Pair binding on a seven-site cluster with 11 bonds in the repulsive Hubbard model, over a range of U

The seven sites have one orbital each, and the 11 bonds are 1–2–3–4–5, 1–4, 2–4, 2–5, 2–6, 2–7, 4–6 and 4–7. The Hamiltonian is H = −t Σ hᵢⱼ + U Σ nᵢ↑nᵢ↓, where hᵢⱼ = Σσ (c†ᵢσ cⱼσ + h.c.) hops along a bond. Here t = 1, so energies are in units of t.

E(N) is the lowest energy of this finite model with N electrons, and Δ = E(10) + E(8) − 2E(9) is negative when a pair binds. What is its sign throughout 1 ≤ U ≤ 2?

Lower bounds are rounded down, intervals where Δ's sign is proved are rounded inwards, and those that contain a change of sign outwards. Percentages come from the printed intervals.

The one-electron levels are −3.702, 0 (four times), 1 and 2.702, so nine free electrons leave an open shell, with seven in the four orbitals at 0. Values on a grid prove nothing in between, but each E is a minimum of functions linear in U, and so is concave. It therefore lies above the chord through any two lower bounds, between their points, and below the straight line ⟨H(U)⟩ of any one trial state, whose slope is that state's number of doubly occupied sites. The lower bounds below come from verified Cholesky factorizations (the numbers of multiplets are 1225 for N = 8, 735 for N = 9 and 441 for N = 10; 2.0 s in all), and the lines from the lowest state at each point, rounded upwards.

U | E(8) ≥ | line above E(8) | E(9) ≥ | line above E(9) | E(10) ≥ | line above E(10)
1 | −5.1850 | −7.3167 + 2.1319U | −4.2752 | −7.3374 + 3.0623U | −3.3742 | −7.3535 + 3.9795U
1.2 | −4.7619 | −7.2806 + 2.099U | −3.6654 | −7.3082 + 3.0358U | −2.5803 | −7.3311 + 3.9592U
1.5 | −4.1396 | −7.2149 + 2.0503U | −2.7607 | −7.2541 + 2.9958U | −1.3972 | −7.2892 + 3.9281U
1.6 | −3.9354 | −7.1899 + 2.0342U | −2.4618 | −7.2333 + 2.9823U | −1.0049 | −7.2729 + 3.9176U
1.65 | −3.8338 | −7.1769 + 2.0262U | −2.3207 | −6.2343 + 2.3719U | −0.8092 | −7.2643 + 3.9123U
1.655 | −3.8237 | −7.1756 + 2.0254U | −2.3089 | −6.2334 + 2.3714U | −0.7900 | −6.2805 + 3.3176U
1.7 | −3.7520 | −6.1888 + 1.4335U | −2.2023 | −6.2257 + 2.3668U | −0.6408 | −6.275 + 3.3143U
1.8 | −3.6092 | −6.1681 + 1.4217U | −1.9661 | −6.2083 + 2.3569U | −0.3097 | −6.2625 + 3.3072U
2 | −3.3272 | −6.1253 + 1.3991U | −1.4967 | −6.1722 + 2.3379U | 0.3503 | −6.2365 + 3.2935U

The lines above the mean of E(8) and E(10) from U = 1.2 and 1.5 meet at U ≈ 1.34837, at a height of −3.2215. The rival chord, under E(9), is at −3.2180 there and clears both ends too, so Δ < 0 on that whole interval. The points were chosen one at a time, each near the middle of a long stretch that was still open. Using every interval's chords and the lines from its two ends, they decide this much:

point added | proved | share of the range left open
1 and 2 | Δ < 0 on (1, 1.01); Δ > 0 on (1.99, 2) | 98%
1.5 | Δ < 0 on (1, 1.15) and (1.32, 1.51); Δ > 0 on (1.97, 2) | 63%
1.8 | Δ < 0 on (1, 1.15) and (1.32, 1.52); Δ > 0 on (1.79, 2) | 44%
1.6 | Δ < 0 on (1, 1.15) and (1.32, 1.61); Δ > 0 on (1.77, 2) | 33%
1.2 | Δ < 0 on (1, 1.61); Δ > 0 on (1.77, 2) | 16%
1.7 | Δ < 0 on (1, 1.62); Δ > 0 on (1.69, 2) | 7.0%
1.65 | Δ < 0 on (1, 1.651); Δ > 0 on (1.657, 2) | 0.60%
1.655 | Δ < 0 on (1, 1.651); Δ > 0 on (1.6515, 2) | 0.050%

Δ changes sign somewhere in 1.6510 ≤ U ≤ 1.6515. Repulsion alone thus binds a pair here: at U = 1.6, two copies of the cluster gain at least 0.0163 (in units of t) by holding 8 and 10 electrons instead of 9 each.